The first gap of the optical superlattice 2 cos 2x − 1.5 cos 6x

An atom on the infinite line has H = −d²/dx² + V with V = 2 cos 2x − 1.5 cos 6x, of period π, in recoil units. Bound the gap between bands 1 and 2.

Bounds are rounded outwards (lower ones down, upper ones up). Percentages, and bounds on the gap for this V, come from the printed numbers.

V is even, so by Floquet theory gap n lies between the levels aₙ and bₙ that grow out of cos nx and sin nx. Here they are a₁ and b₁, of antiperiod π. Subdividing the period proves V ≥ v = −2.61, against −3.5 from the amplitudes alone.

a₁ is the lowest level among cos x, cos 3x, cos 5x, …, where
V cos x = cos x + cos 3x − 0.75 cos 5x − 0.75 cos 7x
V cos 3x = cos x − 0.75 cos 3x + cos 5x − 0.75 cos 9x
V cos 5x = −0.75 cos x + cos 3x + cos 7x − 0.75 cos 11x
Twice the mean of f(H − E)g, for f and g up to cos 5x, is the matrix

  [2 − E, 1, −0.75]
  [1, 8.25 − E, 1]
  [−0.75, 1, 25 − E]

At E = 1.81 its pivots in Gaussian elimination (exact in sign) are 0.190, 1.18 and −0.569. As one is negative, min–max gives a₁ < 1.81. On the omitted waves H − E ≥ q² + v − E, where q ≥ 7 is the wave number. So the Schur complement is at least the matrix minus Σ uuᵀ/(q² + v − E), with u each wave's column of couplings. For the lower bound take E = 1.797:

omitted | u | denominator
cos 7x | (−0.75, 0, 1) | 49 − 2.61 − 1.797 = 44.593
cos 9x | (0, −0.75, 0) | 81 − 2.61 − 1.797 = 76.593
cos 11x | (0, 0, −0.75) | 121 − 2.61 − 1.797 = 116.593

The entries that change are
(1, 1): 0.203 − 0.5625/44.593 ≈ 0.190386
(1, 3): −0.75 + 0.75/44.593 ≈ −0.733181
(2, 2): 6.453 − 0.5625/76.593 ≈ 6.445656
(3, 3): 23.203 − 1/44.593 − 0.5625/116.593 ≈ 23.175750

The pivots become 0.190, 1.19 and 0.630. As none is negative, a₁ ≥ 1.797.

b₁ is the lowest level among sin x, sin 3x, sin 5x, …, where
V sin x = −sin x + sin 3x + 0.75 sin 5x − 0.75 sin 7x
V sin 3x = sin x + 0.75 sin 3x + sin 5x − 0.75 sin 9x
V sin 5x = 0.75 sin x + sin 3x + sin 7x − 0.75 sin 11x
Up to sin 5x the matrix is

  [−E, 1, 0.75]
  [1, 9.75 − E, 1]
  [0.75, 1, 25 − E]

At E = −0.118 its pivots are 0.118, 1.39 and −0.236. As one is negative, b₁ < −0.118. For the lower bound take E = −0.132:

omitted | u | denominator
sin 7x | (−0.75, 0, 1) | 49 − 2.61 + 0.132 = 46.522
sin 9x | (0, −0.75, 0) | 81 − 2.61 + 0.132 = 78.522
sin 11x | (0, 0, −0.75) | 121 − 2.61 + 0.132 = 118.522

The entries that change are
(1, 1): 0.132 − 0.5625/46.522 ≈ 0.11991
(1, 3): 0.75 + 0.75/46.522 ≈ 0.76612
(2, 2): 9.882 − 0.5625/78.522 ≈ 9.87484
(3, 3): 25.132 − 1/46.522 − 0.5625/118.522 ≈ 25.10576

The pivots become 0.120, 1.54 and 1.29. As none is negative, b₁ ≥ −0.132.

So 1.915 ≤ a₁ − b₁ ≤ 1.942. With other numbers of waves in each sector:

waves | b₁ | a₁ | uncertainty/gap | time
1 | [−0.19, 0.01] | [1.74, 2.01] | 24% | 11 ms
2 | [−0.133, −0.101] | [1.792, 1.844] | 4.4% | 9 ms
3 | [−0.132, −0.118] | [1.797, 1.810] | 1.4% | 13 ms
4 | [−0.13040, −0.13029] | [1.79849, 1.79875] | 0.019% | 2 ms
5 | [−0.1303953, −0.1303914] | [1.7985053, 1.7985140] | 0.00065% | 11 ms

The gap therefore lies in [1.9288967, 1.9289093].

A band's Wannier function is centred on x = 0 if its two edges have the same parity, and on π/2 otherwise (Kohn, Zak). Certified with up to 24 waves, and rounded outwards:

band | bottom | top | centre
1 | a₀ ≥ −0.48 | b₁ ≤ −0.13 | π/2
2 | a₁ ≥ 1.79 | b₂ ≤ 3.75 | π/2
3 | a₂ ≥ 4.43 | a₃ ≤ 8.36 | 0

Changing one amplitude:

amplitude of cos 6x | a₁ − b₁
1.5 | [2.00, 2.01]
0 | [1.96, 1.97]
−0.75 | [1.94, 1.95]
−1.5 | [1.92, 1.93]
−3 | [1.88, 1.89]
−4.5 | [1.83, 1.84]